Raising a lower bound with T1 and T2 operators, a few at a time: 6 electrons in 5 orbitals of cis-diazene with its N2–N3 bond stretched to 2.10 Å

cis-diazene (H₂N₂, SMILES [H]/N=N\[H], with its heavy atoms numbered from the left), with its N2–N3 bond stretched from 1.20 to 2.10 Å. Bond lengths in Å: N3–H4 1.04. We keep 6 electrons in 5 atom-centred combinations of RHF/6-31G* orbitals, and freeze the other 10. They are 1 = sp(N3→H4), 2 = s(H4), 3 = sp(N3), 4 = p(N2), 5 = p(N3).

Let a_p and b_p remove an up and a down electron from orbital p, and E_pq = a_p†a_q + b_p†b_q. Then H = Σ h_pq E_pq + ½ Σ (pq|rs) (E_pq E_rs − δ_qr E_ps) is defined by these rounded integrals, with h_pq = h_qp and (pq|rs) = (qp|rs) = (rs|pq). Any others are set to zero. That can drop small repulsion integrals. With that and the rounding, this H is only a model of the active space. Energies are in millihartree.
h11 = −3411, h22 = −2236, h33 = −3302, h44 = −1653, h55 = −3003, h12 = −407, h13 = −225, h23 = −166, h45 = 31
(11|11) = 951, (11|22) = 520, (11|33) = 630, (11|44) = 236, (11|55) = 685, (22|22) = 783, (22|33) = 351, (22|44) = 186, (22|55) = 393, (33|33) = 780, (33|44) = 240, (33|55) = 639, (44|44) = 672, (44|55) = 245, (55|55) = 672
(12|12) = 17, (13|13) = 44, (15|15) = 67, (23|23) = 12, (25|25) = 6, (35|35) = 103, (45|45) = 3
(11|12) = 8, (11|13) = 58, (11|23) = 3, (11|45) = −20, (22|12) = 35, (22|13) = 36, (22|23) = −47, (22|45) = −4, (33|12) = −28, (33|13) = −35, (33|23) = 41, (33|45) = −18, (44|13) = −8, (44|23) = 8, (44|45) = −17, (55|12) = −9, (55|13) = 23, (55|23) = 19, (55|45) = −17
(12|13) = 8, (12|23) = −6, (12|45) = 2, (13|23) = −15, (14|15) = −3, (14|35) = −2, (15|25) = 4, (15|34) = −2, (15|35) = 45, (25|35) = 8, (34|35) = −5

E₀ is the lowest energy of this finite-basis H for N↑ = 3 up and N↓ = 3 down electrons. Write u_p = a_p†a_p and d_p = b_p†b_p for the occupations. ⟨H⟩ is linear in the moments, the expectation values of normal-ordered products, which make up the reduced density matrices (RDMs). As H is real, we can take the state to be real, so that a product and its adjoint have the same moment. We also average every state over exchanging up and down, so that ⟨d1⟩ = ⟨u1⟩ and so on. Minimizing ⟨H⟩ over all values of the moments that meet a chosen set of necessary conditions is a semidefinite program, and gives a lower bound (the variational 2-RDM method, or bootstrap).

The N-representability conditions that we impose are:
- Sum rules: ⟨(N↑ − 3)X⟩ = ⟨(N↓ − 3)X⟩ = 0, where X is 1, a_p†a_q or b_p†b_q.
- The square O†O has ⟨O†O⟩ ≥ 0 for every real combination O of the operators in a chosen basis, so that their moment matrix ⟨A†B⟩ is positive semidefinite. It has a block for each way of changing N↑ and N↓, up to exchanging them: a†a (with b†b and 1), a†b, aa, ba, a†a†, a†b†, a and a†. Complete blocks give the P (pair), Q (hole pair) and G (particle–hole) conditions.

For a cubic operator O, the three-body terms cancel in the anticommutator {O†, O} = O†O + OO†, which we take as its square. So ⟨{O†, O}⟩ ≥ 0 is one more condition on the same moments (Erdahl). Cubic operators in the basis get blocks of their own, with entries ⟨{A†, B}⟩. The blocks are a†aa (with b†ba) and b†aa, which if complete give the T2 condition, and aaa and baa, which give T1.

This H is small enough to diagonalize, so we do that first. To make a trial state, we take the main kets of the exact lowest state, and optimize and round their amplitudes. This trial state, which we don't normalize, gives an upper bound. In its kets, pq creates the singlet pair a_p†b_q† + a_q†b_p†, and pp creates a_p†b_p†.
ψ = 500|11 33 45⟩ + 482|12 33 45⟩ + 285|22 33 45⟩ + 112|11 33 44⟩ + 88|11 33 55⟩ + 85|12 33 55⟩ + 81|12 33 44⟩ + 53|22 33 55⟩ + 37|22 33 44⟩ + 30|15 24 33⟩ − 20|11 22 45⟩ − 17|13 22 45⟩ − 14|11 44 55⟩ − 12|11 23 45⟩ − 11|12 44 55⟩ + 10|11 24 35⟩ − 7|33 44 55⟩ − 6|14 22 35⟩ − 5|22 44 55⟩ − 4|13 22 44⟩ − 3|11 22 55⟩ − 3|13 22 55⟩
Its energy is U ≈ −11086.902, and its correlation energy, counted from the determinant of its most occupied natural orbitals, is 171. The orbitals hold 1.22, 0.78, 2.00, 1.00 and 1.00 electrons. By the gap we mean U minus the lower bound, and by a gain or loss a rise or fall of the lower bound. We also use E₀ to judge our progress and decide when to stop.

We start with every linear and quadratic operator in the basis. The bound is then −11089.756.

At each step we look for single operators or small groups that would rule out the current minimizer, and shortlist them, mainly by cheap estimates that use ψ. We try each candidate by solving again, and keep the one that raises the bound most per operator. Those that we show or work through are picked afterwards: the winner, and a sample that favours large gains and violations. Choices are made before rounding, and ties or very near ties are broken arbitrarily. Gains, losses and computed bounds follow from the rounded gaps, so a very small gain or loss shows as zero. Moments, matrix entries, weights and other diagnostics are each rounded from unrounded values, so they can disagree in the last digits, or show as zero when small. Numbers are computed in floating point unless they are called proved. Proved bounds are rounded outwards, and the windows between them come from the printed numbers, as do percentages. By the minimizer we mean the optimal moments, taken near their analytic centre if they aren't unique.

The dual solution is a certificate: it writes ⟨H⟩ as the bound plus nonnegative terms, such as weighted squares. A term's slack is its value in ψ, so the slacks add up to the gap and show where the bound, or ψ, falls short. In a tight certificate, an operator's square can therefore have a large weight only if the operator nearly annihilates ψ. A certificate's split into squares isn't unique, so squares that we quote in different places can come from different splits. If a square averages to −v at the minimizer, forcing it up to zero should raise the bound by about kv²/2, where k is its stiffness. A new operator often gains more than that, since it allows other squares too. One extra solve gives the stiffness of every square: 1/k = gᵀ(∇²Φ)⁻¹g, where g is the gradient of that average with respect to the independent moments, and Φ = −μ Σ log det is the interior-point solver's barrier, summed over the blocks and scalar inequalities, at the central path's point with μ = gap/200.

Step 1. The gap is 2.854. We try 12 candidates, and show 9.
Terms with most slack, taking at most one from each block: the square of a3†a4 + b3†b4 + 0.98 a3†a5 + 0.98 b3†b5 + … with weight 18 has 0.40; the square of a1†b1 − 0.9 a1†b2 + 0.49 a2†b1 − 0.27 a3†b2 + … with weight 303 has 0.34; the square of a3†b5† + a5†b3† + 0.88 a1†b5† + 0.88 a5†b1† + … with weight 32 has 0.19.
(a) The minimizer has ⟨a1†b5†b1a5⟩ = −0.029 (−0.017 in ψ; coefficient 134 in ⟨H⟩, counting every term with this moment) and ⟨u5d5⟩ = 0.0181 (0.0160 in ψ). For A = b5†a5a4 and B = b1†a4a1,
⟨{A†, A}⟩ = ⟨u5⟩ + ⟨u4u5⟩ − ⟨u4d5⟩ − ⟨u5d5⟩ = 0.0006
⟨{A†, B}⟩ = ⟨a1†b5†b1a5⟩ = −0.029, ⟨{B†, B}⟩ = ⟨u1⟩ + ⟨u1u4⟩ − ⟨u1d1⟩ − ⟨u1d4⟩ = 0.26
So O = A + 0.1B has ⟨{O†, O}⟩ = −0.0026, against 0.00058 in ψ.
Adding b1†a4a1 and b5†a5a4 would give the enlarged matrix the lowest eigenvalue −0.0025, whose eigenvector's square has stiffness 90000, which suggests a gain of 0.28. They gain 0.331, though neither helps alone.
(b) The minimizer has ⟨a1†b5†b1a5⟩ = −0.029 (−0.017 in ψ; coefficient 134 in ⟨H⟩) and ⟨u1u5⟩ = 0.317 (0.313 in ψ). For A = a5†a2a1, B = b5†b1a2 and C = b5†b2a1,
⟨{A†, A}⟩ = ⟨u5⟩ + ⟨u1u2⟩ − ⟨u1u5⟩ − ⟨u2u5⟩ = 0.0007
⟨{A†, B}⟩ = −⟨a1†b5†b1a5⟩ = 0.0287, ⟨{B†, B}⟩ = ⟨u5⟩ − ⟨u1u5⟩ + ⟨u1d2⟩ − ⟨u2d5⟩ = 0.259
⟨{A†, C}⟩ = ⟨a2†b5†b2a5⟩ = 0.0279, ⟨{B†, C}⟩ = ⟨a1†b2†b1a2⟩ = 0.285, ⟨{C†, C}⟩ = ⟨u5⟩ + ⟨u1d2⟩ − ⟨u1d5⟩ − ⟨u2u5⟩ = 0.312
So O = A − 0.6B + 0.5C has ⟨{O†, O}⟩ = −0.0056, against 0.0012 in ψ.
Adding a5†a2a1, b5†b2a1 and b5†b1a2 would give eigenvalue −0.0039 and stiffness 43000, so we expect 0.33. They gain 0.464, though none of them helps alone.
(c) The minimizer has ⟨u1u5⟩ = 0.317 (0.313 in ψ) and ⟨a1†b5†b1a5⟩ = −0.029 (−0.017 in ψ; coefficient 134 in ⟨H⟩). For A = a5†a2a1 and B = b5†b1a2,
⟨{A†, A}⟩ = ⟨u5⟩ + ⟨u1u2⟩ − ⟨u1u5⟩ − ⟨u2u5⟩ = 0.0007
⟨{A†, B}⟩ = −⟨a1†b5†b1a5⟩ = 0.029, ⟨{B†, B}⟩ = ⟨u5⟩ − ⟨u1u5⟩ + ⟨u1d2⟩ − ⟨u2d5⟩ = 0.26
So O = A − 0.1B has ⟨{O†, O}⟩ = −0.0025, against 0.0011 in ψ.
Adding a5†a2a1 and b5†b1a2 would give eigenvalue −0.0024 and stiffness 150000, so we expect 0.43. They gain 0.409, though neither helps alone.
Gains from other candidates: a5†a2a1 and b5†b2a1 → 0.187; b1†a4a1 and b2†a4a2 → 0.249; b1†a4a1, b2†a4a2 and b5†a5a4 → 0.507; b1†a4a1, b4†a5a4 and b5†a5a4 → 0.427; b5a2a1, b2a5a1 and b1a5a2 → 0.326; b5a2a1 and b1a5a2 → 0.264.
We keep a5†a2a1 and b5†b1a2. To see why a5†a2a1 and b5†b1a2 go together, note that (a5†a2a1)†|15 24 33⟩ = (b5†b1a2)†|12 33 45⟩. These kets have amplitudes 30 and 482 in ψ, so they cancel in the adjoint of a5†a2a1 − 0.062 b5†b1a2. Its square averages to 0.00071 in ψ, against 0.0018 for a5†a2a1 alone. The new certificate has b5†b1a2 in the square of a5†a2a1 − 0.08 b5†b1a2, with weight 307, and its cross terms with b5†b1a2 supply 51 of the coefficient 134 of ⟨a1†b5†b1a5⟩ in ⟨H⟩.

Step 2. The gap is 2.445. We try 29 candidates, and show 9.
The off-diagonal moments that lower the minimizer's energy most, relative to ψ, are ⟨a1†b5†b1a5⟩ = −0.022 (−0.017 in ψ; coefficient 134 in ⟨H⟩), ⟨a1†a3⟩ = 0.0055 (0.0048 in ψ; coefficient −900 in ⟨H⟩), ⟨a1†b5†b3a5⟩ = −0.0063 (−0.0036 in ψ; coefficient 180 in ⟨H⟩) and ⟨a1†b2†b3a3⟩ = 0.019 (0.012 in ψ; coefficient −60 in ⟨H⟩).
The minimizer has ⟨u1u5⟩ = 0.3145 (0.3131 in ψ) and ⟨a1†b5†b1a5⟩ = −0.022 (−0.017 in ψ; coefficient 134 in ⟨H⟩). For A = a5†a2a1, B = b5†b1a2 and C = b5†b3a1,
⟨{A†, A}⟩ = ⟨u5⟩ + ⟨u1u2⟩ − ⟨u1u5⟩ − ⟨u2u5⟩ = 0.00182
⟨{A†, B}⟩ = −⟨a1†b5†b1a5⟩ = 0.0219, ⟨{B†, B}⟩ = ⟨u5⟩ − ⟨u1u5⟩ + ⟨u1d2⟩ − ⟨u2d5⟩ = 0.264
⟨{A†, C}⟩ = ⟨a2†b5†b3a5⟩ = 0.0091, ⟨{B†, C}⟩ = ⟨a1†b2†b1a3⟩ = −0.008, ⟨{C†, C}⟩ = ⟨u5⟩ + ⟨u1d3⟩ − ⟨u1d5⟩ − ⟨u3u5⟩ = 0.32
So O = A − 0.08B − 0.03C has ⟨{O†, O}⟩ = −0.00029, against 0.00073 in ψ.
Adding b5†b3a1 would give eigenvalue −0.00030 and stiffness 1400000, so we expect 0.063. It gains 0.084.
Other candidates:
add | lowest eigenvector of the enlarged matrix | eigenvalue −v | eigenvector's square in ψ | k | kv²/2 | gain
a5†a3a1 | a5†a2a1 − 0.08 b5†b1a2 − 0.015 a5†a3a1 | −0.000068 | 0.00082 | 3200000 | 0.007 | 0.017
b2†b4a1 | a5†a2a1 − 0.08 b5†b1a2 − 0.018 b2†b4a1 | −0.000069 | 0.00083 | 1100000 | 0.003 | 0.007
b2†b4a2 | a5†a2a1 − 0.08 b5†b1a2 + 0.012 b2†b4a2 | −0.000038 | 0.00079 | 1900000 | 0.001 | 0.004
b3†b4a1 | a5†a2a1 − 0.08 b5†b1a2 − 0.03 b3†b4a1 | −0.00017 | 0.0010 | 810000 | 0.012 | 0.028
b5†b2a1 | 0.7 a5†a2a1 − 0.6 b5†b1a2 + 0.5 b5†b2a1 | −0.0029 | 0.00076 | 19000 | 0.080 | 0.055
b5†b3a2 | a5†a2a1 − 0.08 b5†b1a2 − 0.04 b5†b3a2 | −0.00028 | 0.00076 | 1500000 | 0.059 | 0.078
b1†a4a1, b2†a4a2, b5†a5a4 | 0.7 b5†a5a4 + 0.5 b1†a4a1 + 0.5 b2†a4a2 | −0.0032 | 0.00032 | 19000 | 0.10 | 0.107
b1†a5a1, b2†a5a2 | 0.7 b2†a5a2 + 0.7 b1†a5a1 | −0.00086 | 0.00043 | 260000 | 0.10 | 0.095
We keep b5†b3a1, which takes two electrons from sp(N3→H4) and sp(N3) and puts one into p(N3). The new certificate has b5†b3a1 in the square of a5†a2a1 − 0.08 b5†b1a2 − 0.025 b5†b3a1, with weight 362.

Step 3. The gap is 2.361. We try 48 candidates, and show 5.
Gains from some candidates: b3†b4a2 → 0.021; b4†b1a1, b4†b2a1 and b4†b2a2 → 0.129; b5†b2a1 → 0.034; b1†a5a1 and b2†a5a2 → 0.097; b1a4a1, b2a4a1 and b2a4a2 → 0.019.
A larger group can help where its members can't. So when progress is slow, we may also add many of a block's operators at once, and repeatedly drop those that the certificate needs least. Of the groups along the way that are small enough for one step (never over 14) and keep over 15% of the gain that the pruning starts with, we take the one that gains most per operator. Blocks that are hardly violated or lack fewer than four operators are left out. A dash means that the operators added gain too little to be worth pruning, or that pruning left no such group. In block a†aa the pruning starts from only 64 of the missing operators.
block | lowest eigenvalue if complete | missing operators | gain from all | group left by pruning | its gain | per operator
a†aa | −0.0087 | 172 | 2.301 | u1a4, a1†a5a2, a2†a4a1, a2†a5a1, u2a5, u4a5, b1†b5a1, d1a5, b1†b2a5, b2†b5a2, b2†b1a5, d2a5, d4a5, b5†b4a4 | 0.338 | 0.024
b†aa | −0.0073 | 50 | 1.559 | b1†a4a1, b1†a4a3, b2†a4a2, b2†a4a3, b3†a4a1, b3†a4a2, b3†a4a3, b5†a5a4 | 0.563 | 0.070
baa | −0.0069 | 50 | 1.434 | b1a2a1, b2a2a1, b3a3a1, b1a3a2, b2a3a2, b3a3a2 | 0.351 | 0.059
We keep b1†a4a1, b1†a4a3, b2†a4a2, b2†a4a3, b3†a4a1, b3†a4a2, b3†a4a3 and b5†a5a4.

Step 4. The gap is 1.798. We try 29 candidates, and show 7.
Slack in each block or other part of the certificate, leaving out any that rounds to zero: a†a 0.95, a†b 0.11, ba 0.11, a†a† 0.06, a†b† 0.35, a†aa 0.16, b†aa 0.06.
Terms with most slack: the square of u2 + d2 + 0.43 a3†a1 − 1.48 + … with weight 279 has 0.32; the square of a5†a2a1 − 0.07 b5†b1a2 − 0.03 b5†b3a1 with weight 246 has 0.16.
The minimizer has ⟨d4a4†a5⟩ = 0.095 (0.089 in ψ; coefficient −68 in ⟨H⟩). For A = b4a5a4 and B = b5a5a4,
⟨{A†, A}⟩ = 1 − 2⟨u4⟩ − ⟨u5⟩ + ⟨u4u5⟩ + ⟨u4d4⟩ + ⟨u4d5⟩ = 0.0011
⟨{A†, B}⟩ = −⟨a4†a5⟩ + ⟨d4a4†a5⟩ + ⟨d5a4†a5⟩ = 0.0036, ⟨{B†, B}⟩ = 1 − ⟨u4⟩ − 2⟨u5⟩ + ⟨u4u5⟩ + ⟨u4d5⟩ + ⟨u5d5⟩ = 0.0014
So O = A − B has ⟨{O†, O}⟩ = −0.0047, against 0.00064 in ψ.
Adding b4a5a4 and b5a5a4 would give eigenvalue −0.0023 and stiffness 58000, so we expect 0.15. They gain 0.119, though neither helps alone.
Other candidates:
add | eigenvector | −v | in ψ | k | kv²/2 | gain
b3†b4a2 | a5†a2a1 − 0.07 b5†b1a2 + 0.03 b3†b4a2 − 0.03 b5†b3a1 | −0.00024 | 0.00088 | 750000 | 0.022 | 0.036
b4†b2a2 | a5†a2a1 − 0.08 b5†b1a2 − 0.03 b5†b3a1 − 0.02 b4†b2a2 | −0.000077 | 0.00062 | 4000000 | 0.012 | 0.020
b2†a5a3 | 0.7 b3†a4a3 − 0.3 b1†a4a1 − 0.3 b2†a4a2 − 0.016 b2†a5a3 + … | −0.000056 | 0.000069 | 3800000 | 0.006 | 0.013
b4†a5a4 | 0.8 b5†a5a4 + 0.6 b4†a5a4 − 0.04 b3†a4a3 − 0.03 b3†a4a2 + … | −0.0027 | 0.00053 | 50000 | 0.18 | 0.189
b5†a2a1 | 0.7 b5†a2a1 − 0.4 b1†a4a1 − 0.4 b2†a4a2 + 0.3 b5†a5a4 + … | −0.0012 | 0.00054 | 14000 | 0.010 | 0.029
b4a2a1, b5a2a1 | 0.7 b4a2a1 + 0.7 b5a2a1 | −0.0014 | 0.0019 | 40000 | 0.039 | 0.031
We keep b4†a5a4, which takes two electrons from p(N2) and p(N3) and puts one into p(N2).

Step 5. The gap is 1.609. We try 29 candidates, and show 6.
Gains from some candidates: b3†b4a1 → 0.046; b3†b4a2 → 0.030; b4†b1a1, b4†b1a2 and b4†b2a2 → 0.062; b1†a5a2 and b2†a5a1 → 0.053; b5†a2a1 → 0.023; b5†a3a1 → 0.051.
We again add many operators at once and prune them. In block a†aa the pruning starts from only 64 of the missing operators.
block | lowest eigenvalue if complete | missing operators | gain from all | group left by pruning | its gain | per operator
a†aa | −0.0056 | 172 | 1.549 | a2†a4a1, u5a4, b1†b4a2, b1†b2a4, d1a5, b2†b4a1, d2a4, d2a5, d4a5, b5†b4a4, d5a4 | 0.123 | 0.011
b†aa | −0.0036 | 41 | 0.807 | b1†a2a1, b1†a3a1, b1†a3a2, b1†a5a2, b2†a2a1, b2†a3a1, b2†a3a2, b3†a5a4, b4†a5a1, b4†a5a2, b4†a5a3, b5†a5a1, b5†a4a2, b5†a5a2 | 0.300 | 0.021
baa | −0.0034 | 50 | 0.857 | b2a2a1, b1a3a1, b1a3a2, b3a3a2 | 0.267 | 0.067
We keep b2a2a1, b1a3a1, b1a3a2 and b3a3a2.

Step 6. The gap is 1.342. We try 30 candidates, and show 4.
Terms with most slack: the square of a3†a4 + b3†b4 + 0.56 a1†a4 + 0.56 b1†b4 + … with weight 34 has 0.18; the square of a5†b5† + 0.2 a1†b1† + 0.16 a1†b3† + 0.16 a3†b1† + … with weight 243 has 0.12; the square of b2a2a1 − 0.19 b1a3a1 + 0.18 b1a3a2 + 0.04 b3a3a2 with weight 666 has 0.11.
Off the diagonal, the energy is lowered most by ⟨d1a4†a5⟩ = 0.116 (0.112 in ψ; coefficient −80 in ⟨H⟩), ⟨u1a4†a5⟩ = 0.116 (0.111 in ψ; coefficient −68 in ⟨H⟩), ⟨a1†b5†b3a5⟩ = −0.0053 (−0.0036 in ψ; coefficient 180 in ⟨H⟩) and ⟨d3a4†a5⟩ = 0.180 (0.176 in ψ; coefficient −72 in ⟨H⟩).
Gains from some candidates: b3†b4a1 → 0.015; b1†a5a1, b1†a5a2 and b2†a5a1 → 0.089; b1†a5a2 → 0.036; b3a3a1 → 0.061.
We again add many operators at once and prune them. In block a†aa the pruning starts from only 64 of the missing operators.
block | lowest eigenvalue if complete | missing operators | gain from all | group left by pruning | its gain | per operator
a†aa | −0.0059 | 172 | 1.282 | – | – | –
b†aa | −0.0036 | 41 | 0.673 | b1†a2a1, b1†a3a1, b1†a3a2, b1†a4a2, b2†a2a1, b2†a3a1, b2†a4a1, b2†a3a2, b2†a5a2, b3†a5a4, b4†a5a1, b4†a5a3, b5†a5a1, b5†a5a2 | 0.282 | 0.020
baa | −0.0035 | 46 | 0.590 | b1a2a1, b4a2a1, b2a4a1, b1a5a1, b2a5a1, b3a5a1, b2a3a2, b2a4a2, b2a5a2, b3a5a2, b1a5a3, b2a5a3 | 0.134 | 0.011
We keep b3a3a1, which takes three electrons from sp(N3→H4) and sp(N3).

Step 7. The gap is 1.281. We try 49 candidates, and show 8.
The minimizer has ⟨u1d2⟩ = 0.2853 (0.2840 in ψ) and ⟨u1d4⟩ = 0.3179 (0.3163 in ψ). For A = b1†a4a2, B = b2†a4a1, C = b2†a4a2 and D = b2†a5a2,
⟨{A†, A}⟩ = ⟨u1⟩ − ⟨u1d2⟩ − ⟨u1d4⟩ + ⟨u2u4⟩ = 0.21166
⟨{A†, B}⟩ = −⟨a1†b1†b2a2⟩ = −0.18316, ⟨{B†, B}⟩ = ⟨u2⟩ + ⟨u1u4⟩ − ⟨u1d2⟩ − ⟨u2d4⟩ = 0.21861
⟨{A†, C}⟩ = ⟨a1†a2⟩ − ⟨d2a1†a2⟩ − ⟨d4a1†a2⟩ = 0.06864, ⟨{B†, C}⟩ = ⟨u4a1†a2⟩ − ⟨d2a1†a2⟩ = 0.06986, ⟨{C†, C}⟩ = ⟨u2⟩ + ⟨u2u4⟩ − ⟨u2d2⟩ − ⟨u2d4⟩ = 0.3023
⟨{A†, D}⟩ = −⟨a1†b5†b4a2⟩ = −0.0756, ⟨{B†, D}⟩ = ⟨a1†a4†a5a2⟩ = 0.0941, ⟨{C†, D}⟩ = ⟨u2a4†a5⟩ − ⟨d2a4†a5⟩ = 0.0003, ⟨{D†, D}⟩ = ⟨u2⟩ + ⟨u2u5⟩ − ⟨u2d2⟩ − ⟨u2d5⟩ = 0.27
So O = A + B − 0.45C − 0.07D has ⟨{O†, O}⟩ = −0.00073, against 0.0010 in ψ.
Adding b1†a4a2, b2†a4a1 and b2†a5a2 would give eigenvalue −0.0022 and stiffness 18000, so we expect 0.044. They gain 0.080, and separately they gain 0.005, 0.002 and 0.024.
Other candidates:
add | eigenvector | −v | in ψ | k | kv²/2 | gain
b3†b4a1 | a5†a2a1 − 0.07 b5†b1a2 − 0.03 b3†b4a1 + … | −0.00019 | 0.00081 | 410000 | 0.007 | 0.014
b1†a4a2, b2†a4a1 | 0.5 b5†a5a4 − 0.5 b2†a4a2 + 0.4 b1†a4a2 + 0.4 b2†a4a1 + … | −0.0016 | 0.00024 | 15000 | 0.019 | 0.026
b1†a4a2, b2†a4a1, b2†a5a1 | 0.5 b2†a4a2 − 0.5 b1†a4a2 − 0.5 b2†a4a1 − 0.4 b5†a5a4 + … | −0.0020 | 0.00022 | 14000 | 0.028 | 0.053
b1†a4a2, b2†a4a1, b2†a5a1, b2†a5a2, b5†a2a1 | 0.5 b2†a4a1 + 0.5 b1†a4a2 − 0.4 b2†a4a2 − 0.4 b5†a2a1 + … | −0.0027 | 0.00021 | 15000 | 0.055 | 0.216
b1†a5a2 | 0.9 b5†a5a4 + 0.4 b1†a4a1 + 0.3 b2†a4a2 − 0.023 b1†a5a2 + … | −0.00010 | 0.000063 | 10000000 | 0.050 | 0.036
b5†a3a1 | 0.7 b3†a4a3 − 0.4 b1†a4a1 − 0.4 b2†a4a2 − 0.023 b5†a3a1 + … | −0.00015 | 0.00030 | 1200000 | 0.014 | 0.029
b1a5a1, b2a5a1, b2a5a2, b5a5a4 | 0.7 b5a5a4 − 0.5 b1a5a1 + 0.5 b2a5a2 + 0.2 b2a5a1 | −0.00076 | 0.00065 | 12000 | 0.003 | 0.002
We keep b1†a4a2, b2†a4a1, b2†a5a1, b2†a5a2 and b5†a2a1.

Step 8. The gap is 1.065. We try 28 candidates, and show 10.
Slack by part: a†a 0.52, a†b 0.08, a†a† 0.06, a†b† 0.21, b†aa 0.10, baa 0.10.
The minimizer has ⟨a1†a4†a5a2⟩ = 0.093 (0.088 in ψ; coefficient 8 in ⟨H⟩) and ⟨u5a1†a2⟩ = 0.2345 (0.2356 in ψ; coefficient −52 in ⟨H⟩). For A = b5a5a2, B = b5a5a1 and C = b5a4a1,
⟨{A†, A}⟩ = 1 − ⟨u2⟩ − 2⟨u5⟩ + ⟨u2u5⟩ + ⟨u2d5⟩ + ⟨u5d5⟩ = 0.0203
⟨{A†, B}⟩ = −⟨a1†a2⟩ + ⟨u5a1†a2⟩ + ⟨d5a1†a2⟩ = −0.0015, ⟨{B†, B}⟩ = 1 − ⟨u1⟩ − 2⟨u5⟩ + ⟨u1u5⟩ + ⟨u1d5⟩ + ⟨u5d5⟩ = 0.0143
⟨{A†, C}⟩ = ⟨a1†a4†a5a2⟩ = 0.0933, ⟨{B†, C}⟩ = −⟨a4†a5⟩ + ⟨u1a4†a5⟩ + ⟨d5a4†a5⟩ = 0.0230, ⟨{C†, C}⟩ = 1 − ⟨u1⟩ − ⟨u4⟩ − ⟨u5⟩ + ⟨u1u4⟩ + ⟨u1d5⟩ + ⟨u4d5⟩ = 0.464
So O = A + 0.4B − 0.2C has ⟨{O†, O}⟩ = −0.0011, against 0.00070 in ψ.
Adding b5a4a1, b5a5a1 and b5a5a2 would give eigenvalue −0.0012 and stiffness 38000, so we expect 0.027. They gain 0.027, and separately they gain 0.001, 0.000 and 0.000.
Other candidates:
add | eigenvector | −v | in ψ | k | kv²/2 | gain
b1†a5a1 | 0.5 b1†a5a1 + 0.5 b2†a5a2 + 0.4 b4†a5a4 + 0.4 b2†a4a1 + … | −0.00061 | 0.00022 | 10000 | 0.002 | 0.004
b1†a5a2 | 0.5 b2†a5a1 + 0.5 b1†a5a2 − 0.4 b4†a5a4 + 0.4 b2†a4a2 + … | −0.00070 | 0.00021 | 11000 | 0.003 | 0.010
b2†a5a3 | 0.6 b2†a4a1 + 0.6 b1†a4a2 − 0.2 b4†a5a4 + 0.021 b2†a5a3 + … | −0.000065 | 0.00015 | 2000000 | 0.004 | 0.011
b3†a5a1 | 0.9 b5†a5a4 + 0.4 b4†a5a4 + 0.09 b5†a2a1 + 0.016 b3†a5a1 + … | −0.000030 | 0.000056 | 3700000 | 0.002 | 0.005
b4†a2a1 | 0.5 b5†a5a4 + 0.5 b5†a2a1 − 0.4 b4†a2a1 + 0.4 b2†a4a1 + … | −0.000059 | 0.00044 | 310000 | 0.001 | 0.004
b4†a4a1, b4†a5a1, b4†a5a2 | 0.9 b4†a5a2 + 0.4 b4†a5a1 − 0.2 b4†a4a1 | −0.0011 | 0.00056 | 39000 | 0.024 | 0.016
b5†a3a1 | 0.6 b3†a4a3 − 0.4 b1†a4a1 + 0.3 b1†a4a3 − 0.03 b5†a3a1 + … | −0.00022 | 0.00040 | 700000 | 0.017 | 0.035
b4a5a1, b5a5a1, b5a5a2 | 0.9 b5a5a2 + 0.4 b5a5a1 − 0.2 b4a5a1 + 0.2 b2a2a1 + … | −0.0011 | 0.00088 | 37000 | 0.022 | 0.024
b2a3a2 | 0.9 b2a2a1 − 0.3 b2a3a2 + 0.3 b1a3a2 − 0.1 b1a3a1 + … | −0.00023 | 0.00017 | 950000 | 0.025 | 0.062
We keep b2a3a2, which takes three electrons from s(H4) and sp(N3).

Step 9. The gap is 1.003. We try 24 candidates, and show 10.
(a) The minimizer has ⟨u4d4⟩ = 0.0191 (0.0173 in ψ) and ⟨a1†b4†b1a4⟩ = 0.0187 (0.0181 in ψ; coefficient 0 in ⟨H⟩). For A = b4†a5a4, B = b1†a5a1 and C = b2†a5a2,
⟨{A†, A}⟩ = ⟨u4⟩ + ⟨u4u5⟩ − ⟨u4d4⟩ − ⟨u4d5⟩ = 0.0014
⟨{A†, B}⟩ = −⟨a1†b4†b1a4⟩ = −0.01872, ⟨{B†, B}⟩ = ⟨u1⟩ + ⟨u1u5⟩ − ⟨u1d1⟩ − ⟨u1d5⟩ = 0.3024
⟨{A†, C}⟩ = −⟨a2†b4†b2a4⟩ = 0.01655, ⟨{B†, C}⟩ = −⟨a1†b2†b1a2⟩ = −0.2827, ⟨{C†, C}⟩ = ⟨u2⟩ + ⟨u2u5⟩ − ⟨u2d2⟩ − ⟨u2d5⟩ = 0.2646
So O = A + 0.8B + 0.8C has ⟨{O†, O}⟩ = −0.0010, against 0.00040 in ψ.
Adding b1†a5a1 would give eigenvalue −0.00072 and stiffness 9400, so we expect 0.002. It gains 0.007.
(b) For A = b1a2a1, B = b2a2a1, C = b2a3a2 and D = b3a3a1,
⟨{A†, A}⟩ = 1 − 2⟨u1⟩ − ⟨u2⟩ + ⟨u1u2⟩ + ⟨u1d1⟩ + ⟨u1d2⟩ = 0.00084
⟨{A†, B}⟩ = −⟨a1†a2⟩ + ⟨d1a1†a2⟩ + ⟨d2a1†a2⟩ = −0.000168, ⟨{B†, B}⟩ = 1 − ⟨u1⟩ − 2⟨u2⟩ + ⟨u1u2⟩ + ⟨u1d2⟩ + ⟨u2d2⟩ = 0.00089
⟨{A†, C}⟩ = −⟨a1†b1†b3a2⟩ = −0.00594, ⟨{B†, C}⟩ = ⟨a1†a3⟩ − ⟨u2a1†a3⟩ − ⟨d2a1†a3⟩ = 0.00450, ⟨{C†, C}⟩ = 1 − 2⟨u2⟩ − ⟨u3⟩ + ⟨u2u3⟩ + ⟨u2d2⟩ + ⟨u2d3⟩ = 0.105
⟨{A†, D}⟩ = ⟨a1†b2†b3a3⟩ = 0.0129, ⟨{B†, D}⟩ = ⟨a2†b2†b3a3⟩ = −0.0138, ⟨{C†, D}⟩ = ⟨a1†b3†b2a2⟩ = 0.008, ⟨{D†, D}⟩ = 1 − ⟨u1⟩ − 2⟨u3⟩ + ⟨u1u3⟩ + ⟨u1d3⟩ + ⟨u3d3⟩ = 0.609
So O = A − 0.8B + 0.1C − 0.04D has ⟨{O†, O}⟩ = −0.00018, against 0.00011 in ψ.
Adding b1a2a1 would give eigenvalue −0.00025 and stiffness 1000000, so we expect 0.031. It gains 0.050.
Gains from other candidates: b1†a5a2 → 0.017; b1†a5a3 → 0.010; b3†a5a1 → 0.004; b3†a5a2 → 0.009; b4†a2a1 → 0.004; b5†a3a1 → 0.041; b5†a3a2 → 0.040; b4a5a2 and b2a5a4 → 0.045.
We keep b1a2a1, which takes three electrons from sp(N3→H4) and s(H4). The new certificate has b1a2a1 in the square of b1a2a1 + 0.41 b2a3a2 − 0.3 b2a2a1 − 0.17 b1a3a2 + …, with weight 306, and its cross terms with b1a2a1 supply 101 of the coefficient 232 of ⟨d1a1†a3⟩ in ⟨H⟩.

Step 10. The gap is 0.953. We try 29 candidates.
Terms with most slack: the square of a3†a5 + b3†b5 + 0.96 a3†a4 + 0.96 b3†b4 + … with weight 32 has 0.11; the square of a5†b5† + 0.19 a1†b1† + 0.17 a1†b3† + 0.17 a3†b1† + … with weight 222 has 0.10; the square of b2a2a1 + 0.24 b1a3a2 − 0.19 b1a3a1 − 0.11 b2a3a2 + … with weight 540 has 0.07.
As a check, we then solve for each operator not yet in block b†aa, with these gains: b1†a2a1 → 0.000; b1†a3a1 → 0.000; b1†a5a1 → 0.011; b1†a3a2 → 0.000; b1†a5a2 → 0.026; b1†a5a3 → 0.018; b1†a5a4 → 0.000; b2†a2a1 → 0.000; b2†a3a1 → 0.000; b2†a3a2 → 0.000; b2†a5a3 → 0.023; b2†a5a4 → 0.000; b3†a2a1 → 0.000; b3†a3a1 → 0.000; b3†a5a1 → 0.005; b3†a3a2 → 0.000; b3†a5a2 → 0.009; b3†a5a3 → 0.011; b3†a5a4 → 0.000; b4†a2a1 → 0.003; b4†a3a1 → 0.003; b4†a4a1 → 0.000; b4†a5a1 → 0.000; b4†a3a2 → 0.003; b4†a4a2 → 0.000; b4†a5a2 → 0.000; b4†a4a3 → 0.000; b4†a5a3 → 0.000; b5†a3a1 → 0.039; b5†a4a1 → 0.000; b5†a5a1 → 0.000; b5†a3a2 → 0.038; b5†a4a2 → 0.000; b5†a5a2 → 0.000; b5†a4a3 → 0.000; b5†a5a3 → 0.000.
The best of these is also the best of our candidates. We keep b5†a3a1, which takes two electrons from sp(N3→H4) and sp(N3) and puts one into p(N3).

At steps 2 and 10 we also tried adding many operators at once and pruning them, but got no better small group. With 25 operators added, the bound is −11087.816 and the gap is 0.914. We stop here to keep the program small.

To judge what completing one block would gain, we can add up kv²/2 over the negative eigenvectors that it would have at the last minimizer:
block | lowest eigenvalue | Σ kv²/2 | gain
a†aa | −0.0033 | 0.90 | 0.855
b†aa | −0.0025 | 0.21 | 0.393
aaa | 0 | 0 | 0.000
baa | −0.0023 | 0.14 | 0.309
Completing every cubic block would leave a gap of 0.058.

To see which of the first 9 choices still matter, we take each out of the final basis in turn:
operators | gain when added | loss if removed now
a5†a2a1, b5†b1a2 | 0.409 | 0.000
b5†b3a1 | 0.084 | 0.000
b1†a4a1, b1†a4a3, b2†a4a2, b2†a4a3, b3†a4a1, b3†a4a2, b3†a4a3, b5†a5a4 | 0.563 | 1.095
b4†a5a4 | 0.189 | 0.171
b2a2a1, b1a3a1, b1a3a2, b3a3a2 | 0.267 | 0.414
b3a3a1 | 0.061 | 0.041
b1†a4a2, b2†a4a1, b2†a5a1, b2†a5a2, b5†a2a1 | 0.216 | 0.308
b2a3a2 | 0.062 | 0.115
b1a2a1 | 0.050 | 0.048

The sum-of-squares certificate for the conditions that we chose, rounded to rational numbers and verified in exact arithmetic, proves E₀ ≥ −11087.817. These are some of its main squares:
weight | operator | slack
272 | a1†b2 + 0.71 a3†b2 − 0.6 a1†b1 + 0.55 a2†b2 + … | 0.04
586 | b2a2a1 + 0.28 b1a3a2 − 0.2 b2a3a2 − 0.18 b1a3a1 + … | 0.08
368 | b3†a4a3 + 0.33 b1†a4a3 + 0.27 b3†a4a1 + 0.23 b2†a4a3 + … | 0.04
262 | b1a2a1 + 0.38 b2a3a2 − 0.11 b3a3a1 − 0.11 b1a3a2 + … | 0.04
203 | b2†a4a1 + 0.98 b1†a4a2 − 0.28 b2†a4a2 + 0.23 b4†a5a4 + … | 0.08
183 | b1†a4a1 + 0.94 b2†a4a2 − 0.23 b1†a4a3 − 0.19 b3†a4a1 + … | 0.02
Note that b1†a4a3|12 33 45⟩ = −b2†a4a3|11 33 45⟩ and b1†a4a3|15 24 33⟩ = b2†a4a3|11 33 45⟩. In ψ, |12 33 45⟩, |15 24 33⟩ and |11 33 45⟩ have amplitudes 482, 30 and 500, so they cancel in b1†a4a3 + 0.9 b2†a4a3. Its square averages to 0.016 in ψ, against 0.18 for b1†a4a3 alone.
Note that b2a3a2|22 33 45⟩ = b1a3a2|12 33 45⟩. These kets have amplitudes 285 and 482 in ψ, so they cancel in b2a3a2 − 0.59 b1a3a2. Its square averages to 0.0009 in ψ, against 0.11 for b2a3a2 alone.
Note that (b1†a4a1)†|12 33 45⟩ = −(b2†a4a2)†|12 33 45⟩ and (b1†a4a1)†|15 24 33⟩ = (b2†a4a2)†|12 33 45⟩. In ψ, |12 33 45⟩ and |15 24 33⟩ have amplitudes 482 and 30, so they cancel in the adjoint of b1†a4a1 + 0.94 b2†a4a2. Its square averages to 0.0006 in ψ, against 0.27 for b1†a4a1 alone.

With the trial state, we have proved −11087.817 ≤ E₀ ≤ −11086.902, a window of 0.915, or 0.54% of ψ's correlation energy. Our earlier diagonalization gave E₀ ≈ −11086.943, so the lower bound is off by 0.874 and the upper by 0.041.